A sum of squares for spinless fermions on a triangle with a tail

The c are fermion operators, and n = c†c. There are N particles. Enclose the lowest eigenvalue E₀ of
  H = 4n₁n₂ + 3n₁n₃ + 3n₂n₃ + 3n₃n₄ + (c†₁c₂ + c†₁c₃ + c†₂c₃ − 2c†₃c₄ + h.c.); N = 2

Bounds are rounded outwards (lower ones down, upper ones up). Unless stated otherwise, percentages come from the rounded numbers as printed.

The aim is to write the energy as a constant plus squares A†A, whose means cannot be negative. H is unchanged by complex conjugation and the site permutation (1 2). Average the ground state over the group that these generate, and write ≃ between operators that then have equal means. Then H ≃ 2c†₁c₂ + 4c†₁c₃ − 4c†₃c₄ + 4n₁n₂ + 6n₁n₃ + 3n₃n₄. Take
  A₁ = 17c†₃ + 6c†₄ − 10n₁c†₃ − 7n₂c†₃ − 6n₄c†₃
    A₁†A₁ = 325 − 240n₁ − 189n₂ − 289n₃ − 204n₄ + 140n₁n₂ + 240n₁n₃ + 120n₁n₄ + 189n₂n₃ + 84n₂n₄ + 168n₃n₄ − 140n₁n₂n₃ − 120n₁n₃n₄ − 84n₂n₃n₄ − (66c†₃c₄ − 60n₁c†₃c₄ − 42n₂c†₃c₄ + h.c.) ≃ 325 − 429n₁ − 289n₃ − 204n₄ − 132c†₃c₄ + 140n₁n₂ + 429n₁n₃ + 204n₁n₄ + 168n₃n₄ + 204n₁c†₃c₄ − 140n₁n₂n₃ − 204n₁n₃n₄
  A₂ = 2n₂ − 5c†₁c₃ + 2c†₂c₁ + 5c†₂c₃ (a G condition, as squares of one-body operators are called)
    A₂†A₂ = 4n₁ + 4n₂ + 50n₃ − 4n₁n₂ − 25n₁n₃ − 25n₂n₃ + (4c†₁c₂ + 10c†₁c₃ + 10c†₂c₃ − 20n₂c†₁c₃ + 25n₃c†₁c₂ + h.c.) ≃ 8n₁ + 50n₃ + 8c†₁c₂ + 40c†₁c₃ − 4n₁n₂ − 50n₁n₃ − 40n₁c†₂c₃ + 50n₃c†₁c₂
  A₃ = 2 + 5c†₃c₁ + 5c†₃c₂ − 3c†₄c₃ + 2n₃n₄
    A₃†A₃ = 4 + 25n₁ + 25n₂ + 9n₃ − 25n₁n₃ − 25n₂n₃ + 3n₃n₄ + (25c†₁c₂ + 10c†₁c₃ + 10c†₂c₃ − 6c†₃c₄ − 25n₃c†₁c₂ + 10n₄c†₁c₃ + 10n₄c†₂c₃ + h.c.) ≃ 4 + 50n₁ + 9n₃ + 50c†₁c₂ + 40c†₁c₃ − 12c†₃c₄ − 50n₁n₃ + 3n₃n₄ − 50n₃c†₁c₂ + 40n₄c†₁c₃
  A₄ = 5n₁ + 5n₂ + 4n₃ − 5n₄ + 4c†₁c₃ − 5c†₃c₄ (a G condition)
    A₄†A₄ = 25n₁ + 25n₂ + 32n₃ + 50n₄ + 50n₁n₂ + 24n₁n₃ − 50n₁n₄ + 40n₂n₃ − 50n₂n₄ − 65n₃n₄ + (20c†₁c₃ − 20c†₃c₄ − 25n₁c†₃c₄ + 20n₂c†₁c₃ − 25n₂c†₃c₄ − 20n₄c†₁c₃ + h.c.) ≃ 50n₁ + 32n₃ + 50n₄ + 40c†₁c₃ − 40c†₃c₄ + 50n₁n₂ + 64n₁n₃ − 100n₁n₄ − 65n₃n₄ + 40n₁c†₂c₃ − 100n₁c†₃c₄ − 40n₄c†₁c₃
  (Σn − 2) ≃ −2 + 2n₁ + n₃ + n₄, whose mean is 0
Let W = 2A₁†A₁ + 4A₂†A₂ + 4A₃†A₃ + 4A₄†A₄ + 213(Σn − 2), and compare it with the energy term by term:
operator | coefficient in W | in 120H
c†₁c₂ | 4·8 + 4·50 = 232 | 240
c†₁c₃ | 4·40 + 4·40 + 4·40 = 480 | 480
c†₃c₄ | 2·(−132) + 4·(−12) + 4·(−40) = −472 | −480
n₁n₂ | 2·140 + 4·(−4) + 4·50 = 464 | 480
n₁n₃ | 2·429 + 4·(−50) + 4·(−50) + 4·64 = 714 | 720
n₃n₄ | 2·168 + 4·3 + 4·(−65) = 88 | 360
n₄ | 2·(−204) + 4·50 + 213 = 5 | 0
n₁c†₃c₄ | 2·204 + 4·(−100) = 8 | 0
n₃ | 2·(−289) + 4·50 + 4·9 + 4·32 + 213 = −1 | 0
n₁ | 2·(−429) + 4·8 + 4·50 + 4·50 + 213·2 = 0 | 0
n₁n₂n₃ | 2·(−140) = −280 | 0
n₁n₄ | 2·204 + 4·(−100) = 8 | 0
n₁n₃n₄ | 2·(−204) = −408 | 0
n₁c†₂c₃ | 4·(−40) + 4·40 = 0 | 0
n₃c†₁c₂ | 4·50 + 4·(−50) = 0 | 0
n₄c†₁c₃ | 4·40 + 4·(−40) = 0 | 0
1 | 2·325 + 4·4 + 213·(−2) = 240 | 0
So 120H ≃ W − 240 + n₃ − 5n₄ + 8c†₁c₂ − 8c†₃c₄ + 16n₁n₂ + 6n₁n₃ − 8n₁n₄ + 272n₃n₄ − 8n₁c†₃c₄ + 280n₁n₂n₃ + 408n₁n₃n₄. As ⟨W⟩ ≥ 0 and products of n's have means in [0, 1] and the other terms in [−½, ½], E₀ ≥ (−240 − 5 − 4 − 4 − 8 − 4)/120 = −53/24 ≥ −2.2084.

For an upper bound, take the state (unnormalized; a ket lists its sites' occupations, and its own creation operators stand in the order of those sites):
  |1100⟩ − 3|1010⟩ − 6|1001⟩ + 3|0110⟩ + 6|0101⟩ on sites 1, 2, 3 and 4, with ⟨c†₁c₂⟩ = −45/91, ⟨c†₁c₃⟩ = ⟨c†₂c₃⟩ = −3/91, ⟨c†₃c₄⟩ = 36/91, ⟨n₁n₂⟩ = 1/91, ⟨n₁n₃⟩ = ⟨n₂n₃⟩ = 9/91, ⟨n₃n₄⟩ = 0
This gives 2·(−45/91) + 4·(−3/91) − 4·(36/91) = −246/91 from the hopping and 4·(1/91) + 6·(9/91) = 58/91 from the interaction. So ⟨H⟩ = −188/91 ≤ −2.0659.

Hence −2.2084 ≤ E₀ ≤ −2.0659, a gap of 5.3% of the energy that the trial state gains by hopping (2.703). Numerically (uncertified) E₀ ≈ −2.0695, so the lower bound has 97% of the slack. Of the unrounded lower bound's slack in the ground state, in shares rounded to add up, the squares in turn hold 30%, 1%, 5%, 2%, and the leftover terms 62%.